Weighted clusters for the spin-1/2 Heisenberg model on a partly diamond-decorated square-octagon lattice, J = (1, 1, 1)

Spins 1/2 sit on the infinite square-octagon lattice with each bond of one kind replaced by a bonded pair of sites, each joined to both its ends. Its 2D cell has twelve sites (A1 to A4, B1 to B8), and A3(0,−1) is A3 shifted by (0,−1) cells. Each cell's 22 bonds form three symmetry classes:
class 1, J₁ = 1: A1–B1, A1–B2, A1–B4, A1–B6, A2–B1, A2–B3, A2–B4, A2–B7, A3–B3, A3–B5, A3–B7, A3–B8, A4–B2, A4–B5, A4–B6, A4–B8 (making 12-site groups)
class 2, J₂ = 1: B1–B4, B2–B6, B3–B7, B5–B8 (making dimers)
class 3, J₃ = 1: A1–A3(0,−1), A2–A4(1,0) (original bonds, making dimers)
H = Σ J Sᵢ·Sⱼ counts each bond once, with ħ = 1. Bound the ground-state energy per site, e.

Bounds are rounded outwards (lower ones down, upper ones up), and a tiny safety margin can shift even round values. Gaps and percentages come from the printed numbers.

Let c₁, c₂, c₃ be the means of ⟨S·S⟩ over each class. Then e = (4/3)c₁ + (1/3)c₂ + (1/6)c₃. Adding angular momenta shows 4c₁ + c₃ ≥ −7/4 on a five-arm star (A1, B1, B2, B4, B6, A3(0,−1)) and 2c₁ + c₂ ≥ −3/4 on a triangle (A2, B1, B4). Multiplying by 1/6 and 1/3 and summing gives e ≥ −0.5417.

Any state bounds e from above. These repeat a unit along the given cell vectors, perhaps with commuting or disjoint gates on top, so that interval arithmetic can evaluate them on the infinite lattice.
optimized unit | repeated by | e ≤
24 unentangled spins | (1,1) (1,−1) | −0.2916
24 spins with 44 commuting gates exp(−iθSᶻSᶻ), one a bond, in local axes | (1,1) (1,−1) | −0.4102
two 12-site clusters | (1,1) (1,−1) | −0.4188
two 12-site clusters joined by four 4-site gates | (1,1) (1,−1) | −0.4253

For Anderson's cluster bound, spread one cell's total couplings, 16 for c₁, 4 for c₂ and 2 for c₃, over the matching terms in a cluster, to make an operator W. Averaged over its symmetry copies, ⟨W⟩ = 12e in the ground state, so e ≥ λ/12 for its lowest eigenvalue λ. The weights can be tuned, and other terms added with weights that cancel over equivalent places, since neither changes that average. These are six of 49 clusters tried with tuned weights, each the best trade-off of bound and simplicity in its size range, except IV, picked as a weaker contrast:
I, A1 with its five neighbours: A1, A3(0,−1), B1, B2, B4, B6
II, a class-1 bond with its five neighbours and one further site: A1, B1, B4, A2, B2, B6, A3(0,−1), B3
III, a class-2 bond with its two neighbours and six further sites: B1, B4, A1, A2, A3(0,−1), A4(1,0), B2, B3, B6, B7
IV, a class-3 bond with its eight neighbours: A1, A3(0,−1), B1, B2, B4, B6, B3(0,−1), B5(0,−1), B7(0,−1), B8(0,−1)
V, B1 with its three neighbours and nine further sites: B1, B4, A1, A2, B2, B3, A3, A4, B5, B6, B7, A3(0,−1), A4(1,0)
VI, a class-1 octagon with its eight neighbours: A1, B1, A2, B3, A3, B5, A4, B2, B4, B6, B7, B8, A1(0,1), A2(−1,0), A3(0,−1), A4(1,0)

The table has certified lower bounds on e, with the number of free weights in brackets. The gap is from a row's best bound to the best trial state's energy, relative to that energy's magnitude, 0.4253.
cluster | sites | bonds by class | equal weights | tuned weights | added pair terms | added four-site terms | gap | seconds
I | 6 | 4+2+1 | −0.4500 | none free | none free | none free | 5.8% | <0.1
II | 8 | 7+2+1 | −0.5404 | −0.4486 (7) | −0.4450 (16) | −0.4436 (99) | 4.3% | 0.6
III | 10 | 8+3+2 | −0.4907 | −0.4423 (2) | −0.4402 (3) | −0.4386 (13) | 3.1% | 0.4
IV | 10 | 8+4+1 | −0.4500 | none free | none free | none free | 5.8% | 0.2
V | 13 | 14+3+2 | −0.4878 | −0.4407 (7) | −0.4372 (28) | not run | 2.8% | 3
VI | 16 | 16+4+4 | −0.4357 | none free | none free | not run | 2.4% | 3
The 8 sites of II beat the 10 of IV by 0.0064.

Number the sites of VI from 1 to 16. Equal weights put 1 for c₁ on 1–2, 1–8, 1–9, 1–10, 2–3, 3–4, 3–9, 3–11, 4–5, 5–6, 5–11, 5–12, 6–7, 7–8, 7–10, 7–12; 1 for c₂ on 2–9, 4–11, 6–12, 8–10; 0.5 for c₃ on 1–15, 3–16, 5–13, 7–14. For total Sᶻ = 2, 3, 4, 5, 6, W's lowest levels are −5.2273, −5.2273, −5.2273, −3.1548, −0.6439, and no other sector goes below the least of them. Interval Cholesky factorization proves W ≥ −5.2274, so e ≥ −0.4357.

So −0.4357 ≤ e ≤ −0.4253, which is 0.1337 to 0.1441 below the unentangled state's −0.2916. Diagonalizing 12 sites with periods (1,0) (0,1) gives an uncertified −0.4351.
uncertified mean | optimum of cluster VI | best trial state | difference × coefficient in e
c₁ | −0.3568 | −0.3562 | 0.0008
c₂ | 0.2500 | 0.2500 | 0.0000
c₃ | −0.2594 | −0.2021 | 0.0096
The last column adds up to 0.0104, which is cluster VI's gap.

Retuning cluster V, without added terms, at other values of J₃ gives these bounds, beside its uncertified means:
J₃ | e ≥ | c₁ | c₂ | c₃
0.25 | −0.4180 | −0.25 | −0.24 | −0.06
0.5 | −0.4223 | −0.28 | −0.11 | −0.15
0.75 | −0.4304 | −0.36 | 0.25 | −0.23
1.25 | −0.4521 | −0.36 | 0.25 | −0.29
1.5 | −0.4647 | −0.35 | 0.25 | −0.32
2 | −0.5001 | 0.00 | −0.75 | −0.75
Used as a trial state at another J₃, the original ground state has energy e + ((1/6)c₃)(J₃ − 1), which can't be below that row's bound. Since e ≤ −0.4253, J₃ = 2 gives c₃ ≥ (−0.5001 + 0.4253)/(1/6) ≥ −0.449 and J₃ = 0.25 gives c₃ ≤ (−0.4180 + 0.4253)/(−0.125) ≤ −0.058.